Carrying a lower bound's operators from one geometry to the next: two empty orbitals and one lone pair of the cation [CH2+]C=C=O with its C3–O bond stretched to 2.80 Å

The cation C₃H₃O⁺ (SMILES [CH2+]C=C=O, with its heavy atoms numbered from the left), with its C3–O bond stretched from 1.12 to 2.80 Å. We keep 2 electrons in 3 localized RHF/cc-pVDZ orbitals, and freeze the other 26. Filled in the mean field: 1 = sp(C3). Empty: 2 = p(C3), 3 = p(O).

Let a_p and b_p remove an up and a down electron from orbital p, and E_pq = a_p†a_q + b_p†b_q. Then H = Σ h_pq E_pq + ½ Σ (pq|rs) (E_pq E_rs − δ_qr E_ps) is defined by these rounded integrals, with h_pq = h_qp and (pq|rs) = (qp|rs) = (rs|pq). Any others are set to zero. That can drop small repulsion integrals, apart from their mean field, which we add to h. With that and the rounding, this H is only a model of the active space. Energies are in millihartree.
h11 = −1493, h22 = −1189, h33 = −533, h13 = −38
(11|11) = 667, (11|22) = 567, (11|33) = 231, (22|22) = 612, (22|33) = 193, (33|33) = 804
(12|12) = 93, (13|13) = 6
(11|13) = 38, (22|12) = −3, (22|13) = 33, (33|13) = −33
(12|23) = 7

E₀ is the lowest energy of this finite-basis H for N↑ = 1 up and N↓ = 1 down electrons. Write u_p = a_p†a_p and d_p = b_p†b_p for the occupations. ⟨H⟩ is linear in the moments, the expectation values of normal-ordered products, which make up the reduced density matrices (RDMs). As H is real, we can take the state to be real, so that a product and its adjoint have the same moment. We also average every state over exchanging up and down, so that ⟨d1⟩ = ⟨u1⟩ and so on. Minimizing ⟨H⟩ over all values of the moments that meet a chosen set of necessary conditions is a semidefinite program, and gives a lower bound (the variational 2-RDM method, or bootstrap).

The N-representability conditions that we impose are:
- Sum rules: ⟨(N↑ − 1)X⟩ = ⟨(N↓ − 1)X⟩ = 0, where X is 1, a_p†a_q or b_p†b_q.
- Box bounds: a product of occupations has a moment between 0 and 1, and any other moment is within ±0.5.
- ⟨A†A⟩ ≥ 0 for each single operator A that is a product of one or two creators or annihilators.
- The square O†O has ⟨O†O⟩ ≥ 0 for every real combination O of the operators in a chosen basis, so that their moment matrix ⟨A†B⟩ is positive semidefinite. It has a block for each way of changing N↑ and N↓, up to exchanging them: a†a (with b†b and 1), a†b, aa, ba, a†a†, a†b†, a and a†. Complete blocks give the P (pair), Q (hole pair) and G (particle–hole) conditions. With only two electrons, P alone would already be exact.

This H is small enough to diagonalize, so we do that first. To make a trial state, we take the main kets of the exact lowest state, and optimize and round their amplitudes. This trial state, which we don't normalize, gives an upper bound. In its kets, pq creates the singlet pair a_p†b_q† + a_q†b_p†, and pp creates a_p†b_p†.
ψ = 50|11⟩ − 8|22⟩
Its energy is U ≈ −2334.214, and its correlation energy, counted from its first ket, is 15.2. The orbitals hold 1.95, 0.05 and 0.00 electrons. By the gap we mean U minus the lower bound, and by a gain or loss a rise or fall of the lower bound. We also solve with complete blocks beforehand, and use that bound and E₀ to judge our progress and decide when to stop.

We start with the operators that act only within orbitals {1, 2}:
Block a†a: 1, u1, a1†a2, a2†a1, u2, d1, b1†b2, b2†b1, d2
Block a†b: a1†b1, a1†b2, a2†b1, a2†b2
Block aa: a2a1
Block ba: b1a1, b2a1, b1a2, b2a2
Block a†a†: a1†a2†
Block a†b†: a1†b1†, a1†b2†, a2†b1†, a2†b2†
Block a: a1, a2
Block a†: a1†, a2†
The bound is then −2526.2.

At each step we look for single operators or small groups that would rule out the current minimizer, and shortlist them, mainly by cheap estimates that use ψ. We try each candidate by solving again, and keep the one that raises the bound most per operator. Those that we show or work through are picked afterwards: the winner, and a sample that favours large gains and violations. Choices are made before rounding, and ties or very near ties are broken arbitrarily. Gains, losses and computed bounds follow from the rounded gaps, so a very small gain or loss shows as zero. Moments, matrix entries, weights and other diagnostics are each rounded from unrounded values, so they can disagree in the last digits, or show as zero when small. Numbers are computed in floating point unless they are called proved. Proved bounds are rounded outwards, and the windows between them come from the printed numbers, as do percentages. By the minimizer we mean the optimal moments, taken near their analytic centre if they aren't unique.

In tables, O combines the new operators, and perhaps some already in the basis, so that its square has a negative average at the minimizer.

Steps 1 to 4, showing only what we keep:
step | gap | add | O | ⟨O†O⟩ | in ψ | gain
1 | 192.0 | a1†a3 | a1†a3 − 0.7 u1 + 0.7 d1 | −1.4 | 0 | 152.0
2 | 40.0 | a2†a3 | a2†a3 + b1†b2 | −1.0 | 0.02 | 28.0
3 | 12.01 | b1†b3 | a1†a3 + b1†b3 | −1.0 | 0 | 6.00
4 | 6.01 | b3a3 | b3a3 + 0.4 b1a1 | −0.24 | 0.16 | 5.97

With 4 operators added, the gap is 0.041. We stop here, and accept this gap against the 0.029 that complete blocks would leave. We try removing each operator in turn, and drop 17 that add little. We keep these, with a gap of 0.041:
Block a†a: all but the constant, a3†a1, a3†a2, u3, b2†b3, b3†b1, b3†b2 and d3
Block ba: b1a1, b2a2, b3a3

The dual solution is a certificate: it writes ⟨H⟩ as the bound plus nonnegative terms, such as weighted squares. A term's slack is its value in ψ, so the slacks add up to the gap and show where the bound, or ψ, falls short. In a tight certificate, an operator's square can therefore have a large weight only if the operator nearly annihilates ψ. A certificate's split into squares isn't unique, so squares that we quote in different places can come from different splits.

The sum-of-squares certificate for the conditions that we chose, rounded to rational numbers and verified in exact arithmetic, proves E₀ ≥ −2334.255. These are some of its main squares:
weight | operator | slack
260 | b2a2 + 0.16 b1a1 | 0.004
198 | a1†a3 − 0.36 u1 + 0.36 d1 − 0.33 u2 + … | 0.003
198 | b1†b3 − 0.37 d1 + 0.37 u1 + 0.34 u2 + … | 0.003
180 | a1†a2 + 0.5 b1†b2 + 0.47 a2†a3 + 0.16 b2†b1 + … | 0.003
To see why b2a2 and b1a1 go together, note that b2a2|22⟩ = b1a1|11⟩. These kets have amplitudes −8 and 50 in ψ, so they cancel in b2a2 + 0.16 b1a1. Its square averages to 0 in ψ, against 0.025 for b2a2 alone.
Note that u1|11⟩ = d1|11⟩. So this ket of ψ is annihilated by u1 − d1. Its square averages to 0 in ψ, against 1.0 for u1 alone.
Note that d1|11⟩ = u1|11⟩. So this ket of ψ is annihilated by d1 − u1. Its square averages to 0 in ψ, against 1.0 for d1 alone.

With the trial state, we have proved −2334.255 ≤ E₀ ≤ −2334.213, a window of 0.042, or 0.28% of ψ's correlation energy. Our earlier diagonalization gave E₀ ≈ −2334.243, so the lower bound is off by 0.012 and the upper by 0.030.

The next geometry: 2 electrons in 3 orbitals of the cation [CH2+]C=C=O with its C3–O bond stretched to 1.55 Å. The orbitals are now 1 = σ(C3–O), 2 = σ*(C3–O), 3 = π*(C3–O). We number each geometry's orbitals to match the last as well as we can, by their names, integrals and mean-field density, and carry each operator over by those numbers. H now has these integrals:
h11 = −1774, h22 = −1006, h33 = −1142, h12 = −10, h23 = 5
(11|11) = 693, (11|22) = 644, (11|33) = 514, (22|22) = 696, (22|33) = 487, (33|33) = 550
(12|12) = 181, (13|13) = 40, (23|23) = 34
(11|12) = 10, (22|12) = −89, (22|23) = 2, (33|12) = 69, (33|23) = −2
(12|23) = −2, (13|23) = 28

As before, we first diagonalize H, solve with complete blocks, and make a trial state:
ψ = 100|11⟩ − 12|22⟩ − 3|33⟩ − |12⟩
Its energy is U ≈ −2877.340, and its correlation energy, counted from its first ket, is 22. The orbitals hold 1.97, 0.03 and 0.00 electrons.

With the same 14 operators, the bound is −2967.5 and the gap is 90.2. This is what removing some of them would lose, for the last H and for this one:
operator | loss before | loss now
u1 | 70.7 | 44.5
a1†a2 | 90.2 | 176.2
a1†a3 | 6.00 | 40.0
d1 | 70.7 | 48.5
d2 | 0.475 | 8.9
b2a2 | 4.99 | 36.0
b3a3 | 5.97 | 72.8

Step 1. The gap is 90.2. We try 22 candidates, and show 8.
Slack in each block or other part of the certificate, leaving out any that rounds to zero: box bounds 90.
Terms with most slack, taking at most one from each block: 112(0.5 + ⟨a1†b2†b3a3⟩) has 56; 68(0.5 + ⟨a2†b3†b2a3⟩) has 34.
The off-diagonal moments that lower the minimizer's energy most, relative to ψ, are ⟨a1†b2†b3a3⟩ = −0.5 (0.00 in ψ; coefficient 112 in ⟨H⟩, counting every term with this moment) and ⟨a2†b3†b2a3⟩ = −0.5 (0.00 in ψ; coefficient 68 in ⟨H⟩).
add | O | ⟨O†O⟩ | in ψ | gain
a3†a2 | a3†a2 + b1†b3 | −1.0 | 0.02 | 55.6
b3†b1 | a2†a3 + 0.4 b3†b1 | −0.24 | 0.16 | 52.5
b3†b2 | a1†a3 + b3†b2 | −1.0 | 0.02 | 55.9
a1†b3, a3†b2 | a1†b3 − a3†b2 | −1.0 | 0.02 | 55.4
a2†b2, a3†b3 | a2†b2 − a3†b3 | −1.0 | <0.01 | 34.0
b2a1 | b2a1 + b3a3 | −1.0 | <0.01 | 56.0
b1a2 | b1a2 + b3a3 | −1.0 | <0.01 | 56.0
a2†b1†, a3†b3† | a2†b1† + 0.4 a3†b3† | −0.24 | 0.16 | 48.7
We keep b2a1, which takes a pair from σ(C3–O) and σ*(C3–O). Since b2a1 takes an electron from the nearly empty σ*(C3–O), it nearly annihilates ψ, and its square averages to only 0.0001 there. The new certificate has b2a1 in the square of b2a2 − 0.46 b2a1 − 0.31 b3a3 + 0.1 b1a1, with weight 387, and its cross terms with b2a1 supply all of the coefficient 112 of ⟨a1†b2†b3a3⟩ in ⟨H⟩.

Step 2. The gap is 34.2. We try 19 candidates, and show 3.
Terms with most slack: 68(0.5 + ⟨a2†b3†b2a3⟩) has 34.
Off the diagonal, the energy is lowered most by ⟨a2†b3†b2a3⟩ = −0.5 (0.00 in ψ; coefficient 68 in ⟨H⟩).
add | O | ⟨O†O⟩ | in ψ | gain
b2†b3 | a2†a3 + b2†b3 | −1.0 | <0.01 | 34.0
a2†b2, a3†b3 | a2†b2 − a3†b3 | −1.0 | <0.01 | 34.0
b3a2, b2a3 | b3a2 + b2a3 | −1.0 | 0 | 34.0
We keep b2†b3, which moves an electron from π*(C3–O) to σ*(C3–O). Since b2†b3 takes an electron from the nearly empty π*(C3–O), it nearly annihilates ψ, and its square averages to only 0.0009 there. The new certificate has b2†b3 in the square of b2†b3 + 0.99 a2†a3 + 0.81 a1†a3 + 0.81 b1†b3 + …, with weight 35, and its cross terms with b2†b3 supply all of the coefficient 68 of ⟨a2†b3†b2a3⟩ in ⟨H⟩.

With 2 operators added, the gap is 0.200. We stop here, and accept this gap against the 0.026 that complete blocks would leave. We try removing each operator in turn, but drop none.

The sum-of-squares certificate for the conditions that we chose, rounded to rational numbers and verified in exact arithmetic, proves E₀ ≥ −2877.541. These are some of its main squares:
weight | operator | slack
600 | a1†a2 + 0.3 b1†b2 − 0.13 d2 + 0.12 b2†b1 + … | 0.010
547 | b1†b2 − 0.18 u2 + 0.16 d2 + 0.15 d1 + … | 0.008
451 | d2 − u2 − 0.82 u1 + 0.82 d1 + … | 0.0001
358 | b2a2 − 0.5 b2a1 + 0.11 b1a1 | 0.006
Note that a1†a2|22⟩ = b2†b1|11⟩. These kets have amplitudes −12 and 100 in ψ, so they cancel in a1†a2 + 0.12 b2†b1. Its square averages to 0.00010 in ψ, against 0.014 for a1†a2 alone.

With the trial state, we have proved −2877.541 ≤ E₀ ≤ −2877.340, a window of 0.201, or 0.91% of ψ's correlation energy. Our earlier diagonalization gave E₀ ≈ −2877.366, so the lower bound is off by 0.175 and the upper by 0.026.

The next geometry: 2 electrons in 3 orbitals of the cation [CH2+]C=C=O with its C3–O bond stretched to 1.30 Å. H now has these integrals:
h11 = −2281, h22 = −950, h33 = −1185, h12 = 71, h23 = 2
(11|11) = 856, (11|22) = 757, (11|33) = 558, (22|22) = 725, (22|33) = 557, (33|33) = 558
(12|12) = 186, (13|13) = 29, (23|23) = 45
(11|12) = −71, (11|23) = −2, (22|12) = −66, (33|12) = 25, (33|23) = −2
(12|13) = −2, (13|23) = 17

As before, we first diagonalize H, solve with complete blocks, and make a trial state:
ψ = 500|11⟩ − 36|22⟩ − 7|33⟩
Its energy is U ≈ −3719.938, and its correlation energy, counted from its first ket, is 13.9. The orbitals hold 1.99, 0.01 and 0.00 electrons.

With the same 16 operators, the bound is −3720.045 and the gap is 0.107. This is what removing some of them would lose, for the last H and for this one:
operator | loss before | loss now
u1 | 25.28 | 45.9
a1†a2 | 176.0 | 182.7
a1†a3 | 40.0 | 29.00
a2†a3 | 34.0 | 45.0
b1†b3 | 40.0 | 29.00
b2†b1 | 0.337 | 0.076
d2 | 0.019 | 0.025
b2†b3 | 34.0 | 45.0

We add nothing here, and accept this gap against the 0.007 that complete blocks would leave. We try removing each operator in turn, but drop none.

The sum-of-squares certificate for the conditions that we chose, rounded to rational numbers and verified in exact arithmetic, proves E₀ ≥ −3720.046. These are some of its main squares:
weight | operator | slack
1368 | b2a2 − 0.07 b2a1 + 0.07 b1a1 | 0.001
584 | a1†a2 + 0.32 b1†b2 − 0.17 d1 + 0.17 u1 + … | 0.001
525 | b1†b2 − 0.25 u1 + 0.25 d1 + 0.11 d2 + … | 0.001
312 | u2 − 0.99 d2 + 0.28 u1 − 0.28 d1 + … | 0.001
Note that b2a2|22⟩ = b1a1|11⟩. These kets have amplitudes −36 and 500 in ψ, so they cancel in b2a2 + 0.072 b1a1. Its square averages to 0 in ψ, against 0.0052 for b2a2 alone.

With the trial state, we have proved −3720.046 ≤ E₀ ≤ −3719.938, a window of 0.108, or 0.78% of ψ's correlation energy. Our earlier diagonalization gave E₀ ≈ −3719.945, so the lower bound is off by 0.101 and the upper by 0.007.

Here is a summary, with the gap that each H has if we give it the final basis, or complete blocks:
C3–O in Å | gap at first | added | dropped | kept | gap then | with the final basis | with complete blocks
2.8 | 192.0 | 4 | 17 | 14 | 0.041 | 0.041 | 0.029
1.55 | 90.2 | 2 | 0 | 16 | 0.200 | 0.200 | 0.026
1.3 | 0.107 | 0 | 0 | 16 | 0.107 | 0.107 | 0.007